Testing a local energy with a kink for a linear-plus-cubic potential on the line

(a) A particle on the line has H = −d²/dx² + V with V = |x|³/2 − |x|/4 (ħ²/2m = 1). E₀ is its lowest energy. It is claimed that ξ = exp(|x|/4 − 2x²/5) has Hξ/ξ ≥ C = 11/16 for x ≠ 0, and hence that E₀ ≥ C. Check the argument and its conclusion.
(b) As in (a), with V = |x|³ − |x|/4, ξ = exp(|x|/4 − 5x²/8) and C = 247/250.
(c) As in (a), with V = 4|x|³ − |x|/4, ξ = exp(|x|/4 − x²) and C = 9/5.

Bounds are rounded outwards (lower ones down, upper ones up). Gaps and percentages come from the rounded numbers as printed.

(a) The ground state has no node, so work among even states. By symmetry all formulas are written for x > 0.

With W = −ξ′/ξ = 4x/5 − 1/4 and U = V + W′ − W²,
  W′ = 4/5 and W² = 16x²/25 − 2x/5 + 1/16
  U = x³/2 − 16x²/25 + 3x/20 + 59/80
  U − 11/16 = x³/2 − 16x²/25 + 3x/20 + 1/20 = (x − 3/4)²(x/2 + 4/45) + 19x²/900 + x/480 ≥ 0
so the premise is right. But W jumps from 1/4 to −1/4 at the origin, which adds −(1/2)δ(x) to U. The argument proves only H + (1/2)δ(x) ≥ 11/16.

The state ψ = e^(−a²x²/2) has ⟨xⁿ⁺²⟩/⟨xⁿ⟩ = (n + 1)/(2a²) and ⟨x⟩ = 1/(√π·a), and kinetic energy a²/2. So ⟨H⟩ = a²/2 + 1/(2√π·a³) − 1/(4√π·a), which has a minimum near a = 0.937, and a = 9/10 gives E₀ ≤ 81/200 + 500/(729√π) − 5/(18√π) < 0.636. That is less than C, so the conclusion is false.

A valid lower bound. For real W(x), integrating ‖ψ′ + Wψ‖² by parts gives H = A†A + U, with A = d/dx + W and U = V + W′ − W² (W(0) = 0 leaves no boundary term). As A†A ≥ 0, E₀ ≥ inf U, and a number lies under U if the difference can be written with no negative term. With W = ax, U = x³/2 − a²x² − x/4 + a, and inf U is largest near a = 0.698. For W = 2x/3,
  W′ = 2/3 and W² = 4x²/9
  U = x³/2 − 4x²/9 − x/4 + 2/3
  U − 7/16 = x³/2 − 4x²/9 − x/4 + 11/48 = (x − 4/5)²(x/2 + 277/780) + (1/2340)(x − 21/10)² ≥ 0
so E₀ ≥ 7/16 > 0.437.

So 0.437 ≤ E₀ ≤ 0.636, a gap of 29% of the zero-point energy (0.692). Numerically (uncertified) E₀ ≈ 0.6241. On the same scale the lower bound misses it by 27%, and the upper by 1.7%. C = 0.6875 lies above the numerical E₀ by 9.2% of that scale.

(b) With W = −ξ′/ξ = 5x/4 − 1/4 and U = V + W′ − W²,
  W′ = 5/4 and W² = 25x²/16 − 5x/8 + 1/16
  U = x³ − 25x²/16 + 3x/8 + 19/16
  U − 247/250 = x³ − 25x²/16 + 3x/8 + 399/2000 = (x − 9/10)²(x + 1/5) + (3/80)(x − 1)² ≥ 0
so the premise is right. But W jumps from 1/4 to −1/4 at the origin, which adds −(1/2)δ(x) to U. The argument proves only H + (1/2)δ(x) ≥ 247/250.

The state ψ = e^(−a²x²/2) has ⟨xⁿ⁺²⟩/⟨xⁿ⟩ = (n + 1)/(2a²) and ⟨x⟩ = 1/(√π·a), and kinetic energy a²/2. So ⟨H⟩ = a²/2 + 1/(√π·a³) − 1/(4√π·a), which has a minimum near a = 1.09, and a = 9/8 gives E₀ ≤ 81/128 + 512/(729√π) − 2/(9√π) < 0.904. That is less than C, so the conclusion is false.

A valid lower bound. With W = ax, U = x³ − a²x² − x/4 + a, and inf U is largest near a = 0.956. For W = x,
  W′ = 1 and W² = x²
  U = x³ − x² − x/4 + 1
  U − 2/3 = x³ − x² − x/4 + 1/3 = x(x − 3/4)² + (1/2)(x − 13/16)² + 5/1536 ≥ 0
so E₀ ≥ 2/3 > 0.666.

So 0.666 ≤ E₀ ≤ 0.904, a gap of 25% of the zero-point energy (0.940). Numerically (uncertified) E₀ ≈ 0.8923. On the same scale the lower bound misses it by 24%, and the upper by 1.2%. C = 0.988 lies above the numerical E₀ by 10% of that scale.

(c) With W = −ξ′/ξ = 2x − 1/4 and U = V + W′ − W²,
  W′ = 2 and W² = 4x² − x + 1/16
  U = 4x³ − 4x² + 3x/4 + 31/16
  U − 9/5 = 4x³ − 4x² + 3x/4 + 11/80 = 4x(x − 11/20)² + (2/5)(x − 23/40)² + 21/4000 ≥ 0
so the premise is right. But W jumps from 1/4 to −1/4 at the origin, which adds −(1/2)δ(x) to U. The argument proves only H + (1/2)δ(x) ≥ 9/5.

The state ψ = e^(−a²x²/2) has ⟨xⁿ⁺²⟩/⟨xⁿ⟩ = (n + 1)/(2a²) and ⟨x⟩ = 1/(√π·a), and kinetic energy a²/2. So ⟨H⟩ = a²/2 + 4/(√π·a³) − 1/(4√π·a), which has a minimum near a = 1.45, and a = 3/2 gives E₀ ≤ 9/8 + 32/(27√π) − 1/(6√π) = 9/8 + 55/(54√π) < 1.70. That is less than C, so the conclusion is false.

A valid lower bound. With W = ax, U = 4x³ − a²x² − x/4 + a, and inf U is largest near a = 1.73. For W = 3x/2,
  W′ = 3/2 and W² = 9x²/4
  U = 4x³ − 9x²/4 − x/4 + 3/2
  U − 5/4 = 4x³ − 9x²/4 − x/4 + 1/4 = (x − 1/2)²(4x + 3/4) + (x − 1/4)² ≥ 0
so E₀ ≥ 5/4 = 1.25.

So 1.25 ≤ E₀ ≤ 1.70, a gap of 26% of the zero-point energy (1.71). Numerically (uncertified) E₀ ≈ 1.683. On the same scale the lower bound misses it by 25%, and the upper by 0.99%. C = 1.8 lies above the numerical E₀ by 6.8% of that scale.